Order of two Bloch levels at A in a tetragonal lattice with space group P4/nmm

A particle in the infinite continuum has H = −∇² + V, with

V = 0.3 C₁ + 0.6 C₂
C₁ = sin x sin z + sin y sin z
C₂ = sin x sin y cos z

The coordinates are the phases bᵢ·r of the cell's reciprocal basis, so ∇² = ∂x² + ∂y² + 0.75∂z², with energies in units of ħ²b₁²/2m. Reciprocal vectors G = (h, j, l) have integer entries, and |G|² = h² + j² + 0.75l².

At Bloch vector k = (1/2, 1/2, 1/2), sector A is even under (x, y, z) → (y + π, −x, −z), and odd under (−x + π, y, z). Sector B is odd under (−y + π, −x + π, z), (−x + π, −y + π, z) and (x + π, y + π, −z). Bound their lowest levels, E_A and E_B, and Δ = E_B − E_A.

Bounds are rounded outwards (lower ones down, upper ones up), and each term in a sum's upper bound is rounded up. Percentages and bounds on Δ come from the printed numbers.

Term by term V ≥ −(0.3×2 + 0.6×1) = −1.2, and subdividing the cell proves V ≥ v = −0.849.

Sector A has symmetrized waves of kinetic energy 0.6875, 2.1875, 2.6875, …, of which eight are needed.

function | kinetic energy t | mean square
f₁ = cos(x/2 + y/2) sin(z/2) − sin(x/2 − y/2) sin(z/2) | 0.6875 | 1/2
f₂ = cos(x/2 + y/2) sin(3z/2) − sin(x/2 − y/2) sin(3z/2) | 2.1875 | 1/2
f₃ = [sin(3x/2 + y/2) + cos(3x/2 − y/2) − sin(x/2 + 3y/2) + cos(x/2 − 3y/2)] sin(z/2) | 2.6875 | 1
f₄ = [sin(3x/2 + y/2) + cos(3x/2 − y/2) + sin(x/2 + 3y/2) − cos(x/2 − 3y/2)] cos(z/2) | 2.6875 | 1
f₅ = [sin(3x/2 + y/2) + cos(3x/2 − y/2) − sin(x/2 + 3y/2) + cos(x/2 − 3y/2)] sin(3z/2) | 4.1875 | 1
f₆ = [sin(3x/2 + y/2) + cos(3x/2 − y/2) + sin(x/2 + 3y/2) − cos(x/2 − 3y/2)] cos(3z/2) | 4.1875 | 1
f₇ = cos(3x/2 + 3y/2) sin(z/2) + sin(3x/2 − 3y/2) sin(z/2) | 4.6875 | 1/2
f₈ = cos(3x/2 + 3y/2) sin(3z/2) + sin(3x/2 − 3y/2) sin(3z/2) | 6.1875 | 1/2

C₁f₁ = (1/4) f₄ − (1/4) f₆
C₂f₁ = (1/8) f₁ − (1/8) f₂ − (1/8) f₃ + (1/8) f₅ + (1/8) f₇ − (1/8) f₈
Vf₁ = 0.075 f₁ − 0.075 f₂ − 0.075 f₃ + 0.075 f₄ + 0.075 f₅ − 0.075 f₆ + 0.075 f₇ − 0.075 f₈

So f₁ has energy θ = 0.6875 + 0.075 = 0.7625, and squared couplings (after normalization) w₂ = 0.075² = 0.005625, w₃ = 0.075²×2 = 0.01125, w₄ = 0.075²×2 = 0.01125, w₅ = 0.075²×2 = 0.01125, w₆ = 0.075²×2 = 0.01125, w₇ = 0.075² = 0.005625 and w₈ = 0.075² = 0.005625. Orthogonal to f₁, H ≥ t + v ≥ 2.1875 − 0.849 = 1.3385. By the Schur complement, any E below 1.3385 with Σ w/(t + v − E) ≤ θ − E is a lower bound. At E = 0.721 the sum is 0.005625/0.6175 + 0.0225/1.1175 + 0.0225/2.6175 + 0.005625/3.1175 + 0.005625/4.6175 ≤ 0.0092 + 0.0202 + 0.0086 + 0.0019 + 0.0013 = 0.0412, and θ − E = 0.0415, so E_A ≥ 0.721. Temple's inequality, with variance Σw = 0.061875 and the second level at least 1.3385, gives 0.7625 − 0.061875/0.576 ≥ 0.655. V averages 0.075 in f₃, so f₁ + u f₃ has energy (0.7625 − 0.3 u + 5.525 u²)/(1 + 2 u²), and u = 0.037 gives E_A ≤ 0.757.

Sector B starts at t = 0.6875, 2.1875, 2.6875, …, of which eight are needed.

function | t | mean square
g₁ = cos(x/2 + y/2) cos(z/2) | 0.6875 | 1/4
g₂ = cos(x/2 + y/2) cos(3z/2) | 2.1875 | 1/4
g₃ = sin(3x/2 + y/2) sin(z/2) + sin(x/2 + 3y/2) sin(z/2) | 2.6875 | 1/2
g₄ = cos(3x/2 − y/2) cos(z/2) + cos(x/2 − 3y/2) cos(z/2) | 2.6875 | 1/2
g₅ = sin(3x/2 + y/2) sin(3z/2) + sin(x/2 + 3y/2) sin(3z/2) | 4.1875 | 1/2
g₆ = cos(3x/2 − y/2) cos(3z/2) + cos(x/2 − 3y/2) cos(3z/2) | 4.1875 | 1/2
g₇ = cos(3x/2 + 3y/2) cos(z/2) | 4.6875 | 1/4
g₈ = cos(3x/2 + 3y/2) cos(3z/2) | 6.1875 | 1/4

C₁g₁ = (1/4) g₃ + (1/4) g₅
C₂g₁ = −(1/8) g₁ − (1/8) g₂ + (1/8) g₄ + (1/8) g₆ − (1/8) g₇ − (1/8) g₈
Vg₁ = −0.075 g₁ − 0.075 g₂ + 0.075 g₃ + 0.075 g₄ + 0.075 g₅ + 0.075 g₆ − 0.075 g₇ − 0.075 g₈

Here θ = 0.6875 − 0.075 = 0.6125, and w₂ = 0.075² = 0.005625, w₃ = 0.075²×2 = 0.01125, w₄ = 0.075²×2 = 0.01125, w₅ = 0.075²×2 = 0.01125, w₆ = 0.075²×2 = 0.01125, w₇ = 0.075² = 0.005625 and w₈ = 0.075² = 0.005625. E must stay below 2.1875 − 0.849 = 1.3385. At E = 0.576 the sum is 0.005625/0.7625 + 0.0225/1.2625 + 0.0225/2.7625 + 0.005625/3.2625 + 0.005625/4.7625 ≤ 0.0074 + 0.0179 + 0.0082 + 0.0018 + 0.0012 = 0.0365, and θ − E = 0.0365, so E_B ≥ 0.576. Temple's inequality, with variance Σw = 0.061875, gives 0.6125 − 0.061875/0.726 ≥ 0.527. V averages −0.075 in g₃, so g₁ + u g₃ has energy (0.6125 + 0.3 u + 5.225 u²)/(1 + 2 u²), and u = −0.037 gives E_B ≤ 0.607.

So far −0.181 ≤ Δ ≤ −0.114, which already puts B lower. Now let P project on a sector's n functions of least kinetic energy, listed above or not. Ritz's upper bound ignores the rest. Schur's lower bound keeps the couplings to them, but lowers V to −0.849 among them. Aronszajn's lowers W = V + 0.849 ≥ 0 to WP(PWP)⁻¹PW, and also bounds the second level, which Temple's inequality needs.

sector | n | Ritz (upper) | Schur | Aronszajn | Temple | (upper − best lower)/splitting | time
A | 1 | 0.763 | 0.721 | 0.723 | 0.657 | 27% | 6 ms
A | 4 | 0.747 | 0.735 | 0.735 | 0.723 | 8.1% | 4 ms
A | 9 | 0.73797 | 0.73785 | 0.73785 | 0.73751 | 0.081% | 4 ms
A | 21 | 0.7378730 | 0.7378679 | 0.7378680 | 0.7378357 | 0.0034% | 5 ms
A | 48 | 0.73786834 | 0.73786833 | 0.73786833 | 0.73786829 | 6.7×10⁻⁶% | 14 ms
B | 1 | 0.613 | 0.576 | 0.577 | 0.528 | 24% | 5 ms
B | 4 | 0.599 | 0.586 | 0.587 | 0.575 | 8.1% | 5 ms
B | 9 | 0.589576 | 0.589484 | 0.589486 | 0.589209 | 0.061% | 5 ms
B | 21 | 0.5895011 | 0.5894963 | 0.5894964 | 0.5894685 | 0.0032% | 7 ms
B | 48 | 0.58949674 | 0.58949673 | 0.58949673 | 0.58949670 | 6.7×10⁻⁶% | 12 ms

Hence −0.14837161 ≤ Δ ≤ −0.14837159, and B is lower. Among all the levels at this k (uncertified), E_A is shared by bands 5 and 6 and E_B is shared by bands 3 and 4.

First-order perturbation theory gives Δ = −0.15. Second order gives 0.7625 − 0.005625/1.5 − 0.0225/2 − 0.0225/3.5 − 0.005625/4 − 0.005625/5.5 ≈ 0.73864 for A, which is provably too high, by about 0.52% of |Δ|. For B it gives 0.6125 − 0.005625/1.5 − 0.0225/2 − 0.0225/3.5 − 0.005625/4 − 0.005625/5.5 ≈ 0.58864, which is provably too low, by about 0.58% of |Δ|.

Against E_A ≈ 0.7378683, at n = 9 the Ritz value, 0.7379611, is 0.0000928 too high and the Schur bound, 0.7378560, is 0.0000123 too low. The omitted part of the state has mean kinetic energy 7.5 and mean potential −0.09 (uncertified), where the bound assumes −0.849. Giving every omitted function the least of their kinetic energies, 6.6875, makes the Schur bound 0.7378357, which multiplies its error by 2.7. Using the floor −1.2 instead makes the Schur bound 0.7378493, which multiplies its error by 1.5.